Conserved strings in an Ising model with transverse fields on some sites on a hexagon

Each site has a spin ½ with Pauli matrices X, Y, Z, and a string is a product of these. Find the lowest eigenvalue E₀, and the next, of
  (a) H = −Z₁Z₂ − Z₁Z₆ − Z₂Z₃ − Z₃Z₄ − Z₄Z₅ − Z₅Z₆ − 2X₂ − X₄
  (b) H = −4Z₁Z₂ − 4Z₁Z₆ − 4Z₂Z₃ − 4Z₃Z₄ − 4Z₄Z₅ − 4Z₅Z₆ − X₂ − X₅
  (c) H = Z₁Z₂ + Z₁Z₆ + Z₂Z₃ + Z₃Z₄ + Z₄Z₅ + Z₅Z₆ − 4X₃ − 2X₅

Lower bounds are rounded down. Percentages come from the rounded numbers as printed.

(a) A sum Σ aP of mutually anticommuting strings squares to Σ a², so it is at least −√(Σ a²). Splitting the terms into such groups,
  −2X₂ − Z₁Z₂ ≥ −√(4 + 1) = −√5
  −X₄ − Z₃Z₄ ≥ −√(1 + 1) = −√2
  −Z₂Z₃ − Z₄Z₅ − Z₁Z₆ − Z₅Z₆ ≥ −4 (term by term)
and E₀ ≥ −4 − √2 − √5 ≥ −7.6503.

The independent strings q₁ = Z₁Z₃, q₂ = Z₃Z₅ and q₃ = Z₁Z₆ commute with each other and with every term, so each can be set to ±1. Since Z₂Z₃ = q₁·Z₁Z₂, Z₄Z₅ = q₂·Z₃Z₄, Z₁Z₆ = q₃, Z₅Z₆ = q₁q₂q₃,
  H = −q₃ − q₁q₂q₃ + (−1 − q₁)Z₁Z₂ − 2X₂ + (−1 − q₂)Z₃Z₄ − X₄.
Here Z₁Z₂ and X₂ anticommute, and Z₃Z₄ and X₄ anticommute, while the two groups commute. In a sector both groups and their product are traceless, so each gives a square root with either sign.

Each row is a sector. Its lowest level is the constant, if any, minus the length of each vector of coefficients.
q₁ q₂ q₃ | constant | coefficients of Z₁Z₂, X₂ | coefficients of Z₃Z₄, X₄ | lowest level
+ + + | −2 | (−2, −2) | (−2, −1) | −2 − 2√2 − √5 ≈ −7.064
+ + − | 2 | (−2, −2) | (−2, −1) | 2 − 2√2 − √5 ≈ −3.064
+ − + | 0 | (−2, −2) | (0, −1) | −1 − 2√2 ≈ −3.828
+ − − | 0 | (−2, −2) | (0, −1) | −1 − 2√2 ≈ −3.828
− + + | 0 | (0, −2) | (−2, −1) | −2 − √5 ≈ −4.236
− + − | 0 | (0, −2) | (−2, −1) | −2 − √5 ≈ −4.236
− − + | −2 | (0, −2) | (0, −1) | −5
− − − | 2 | (0, −2) | (0, −1) | −1

Each choice of the q's and of the roots' signs holds two states. So E₀ = −2 − 2√2 − √5 ≈ −7.0645, with two states. The next level is −5, and the gap is −3 + 2√2 + √5 ≈ 2.0645. The first bound was 8.3% too low.

(b) Grouping the terms,
  −X₂ − 4Z₁Z₂ ≥ −√(1 + 16) = −√17
  −X₅ − 4Z₄Z₅ ≥ −√(1 + 16) = −√17
  −4Z₂Z₃ − 4Z₃Z₄ − 4Z₁Z₆ − 4Z₅Z₆ ≥ −16 (term by term)
and E₀ ≥ −16 − 2√17 ≥ −24.2463.

The independent strings q₁ = Z₁Z₃, q₂ = Z₃Z₄ and q₃ = Z₁Z₆ commute with each other and with every term, so each can be set to ±1. Since Z₂Z₃ = q₁·Z₁Z₂, Z₅Z₆ = q₁q₂q₃·Z₄Z₅, Z₁Z₆ = q₃, Z₃Z₄ = q₂,
  H = −4q₃ − 4q₂ + (−4 − 4q₁)Z₁Z₂ − X₂ + (−4 − 4q₁q₂q₃)Z₄Z₅ − X₅.
Here Z₁Z₂ and X₂ anticommute, and Z₄Z₅ and X₅ anticommute, while the two groups commute. In a sector both groups and their product are traceless, so each gives a square root with either sign.

q₁ q₂ q₃ | constant | coefficients of Z₁Z₂, X₂ | coefficients of Z₄Z₅, X₅ | lowest level
+ + + | −8 | (−8, −1) | (−8, −1) | −8 − 2√65 ≈ −24.125
+ + − | 0 | (−8, −1) | (0, −1) | −1 − √65 ≈ −9.062
+ − + | 0 | (−8, −1) | (0, −1) | −1 − √65 ≈ −9.062
+ − − | 8 | (−8, −1) | (−8, −1) | 8 − 2√65 ≈ −8.125
− + + | −8 | (0, −1) | (0, −1) | −10
− + − | 0 | (0, −1) | (−8, −1) | −1 − √65 ≈ −9.062
− − + | 0 | (0, −1) | (−8, −1) | −1 − √65 ≈ −9.062
− − − | 8 | (0, −1) | (0, −1) | 6

Each choice of the q's and of the roots' signs holds two states. So E₀ = −8 − 2√65 ≈ −24.1245, with two states. The next level is −10, and the gap is −2 + 2√65 ≈ 14.1245. The first bound was 0.50% too low.

(c) Grouping the terms,
  −4X₃ + Z₂Z₃ ≥ −√(16 + 1) = −√17
  −2X₅ + Z₄Z₅ ≥ −√(4 + 1) = −√5
  Z₁Z₂ + Z₃Z₄ + Z₁Z₆ + Z₅Z₆ ≥ −4 (term by term)
and E₀ ≥ −4 − √5 − √17 ≥ −10.3592.

The independent strings q₁ = Z₁Z₂, q₂ = Z₂Z₄ and q₃ = Z₁Z₆ commute with each other and with every term, so each can be set to ±1. Since Z₃Z₄ = q₂·Z₂Z₃, Z₅Z₆ = q₁q₂q₃·Z₄Z₅, Z₁Z₂ = q₁, Z₁Z₆ = q₃,
  H = q₁ + q₃ + (1 + q₂)Z₂Z₃ − 4X₃ + (1 + q₁q₂q₃)Z₄Z₅ − 2X₅.
Here Z₂Z₃ and X₃ anticommute, and Z₄Z₅ and X₅ anticommute, while the two groups commute. In a sector both groups and their product are traceless, so each gives a square root with either sign.

q₁ q₂ q₃ | constant | coefficients of Z₂Z₃, X₃ | coefficients of Z₄Z₅, X₅ | lowest level
+ + + | 2 | (2, −4) | (2, −2) | 2 − 2√2 − 2√5 ≈ −5.301
+ + − | 0 | (2, −4) | (0, −2) | −2 − 2√5 ≈ −6.472
+ − + | 2 | (0, −4) | (0, −2) | −4
+ − − | 0 | (0, −4) | (2, −2) | −4 − 2√2 ≈ −6.828
− + + | 0 | (2, −4) | (0, −2) | −2 − 2√5 ≈ −6.472
− + − | −2 | (2, −4) | (2, −2) | −2 − 2√2 − 2√5 ≈ −9.301
− − + | 0 | (0, −4) | (2, −2) | −4 − 2√2 ≈ −6.828
− − − | −2 | (0, −4) | (0, −2) | −8

Each choice of the q's and of the roots' signs holds two states. So E₀ = −2 − 2√2 − 2√5 ≈ −9.3006, with two states. The next level is −8, and the gap is −6 + 2√2 + 2√5 ≈ 1.3006. The first bound was 11% too low.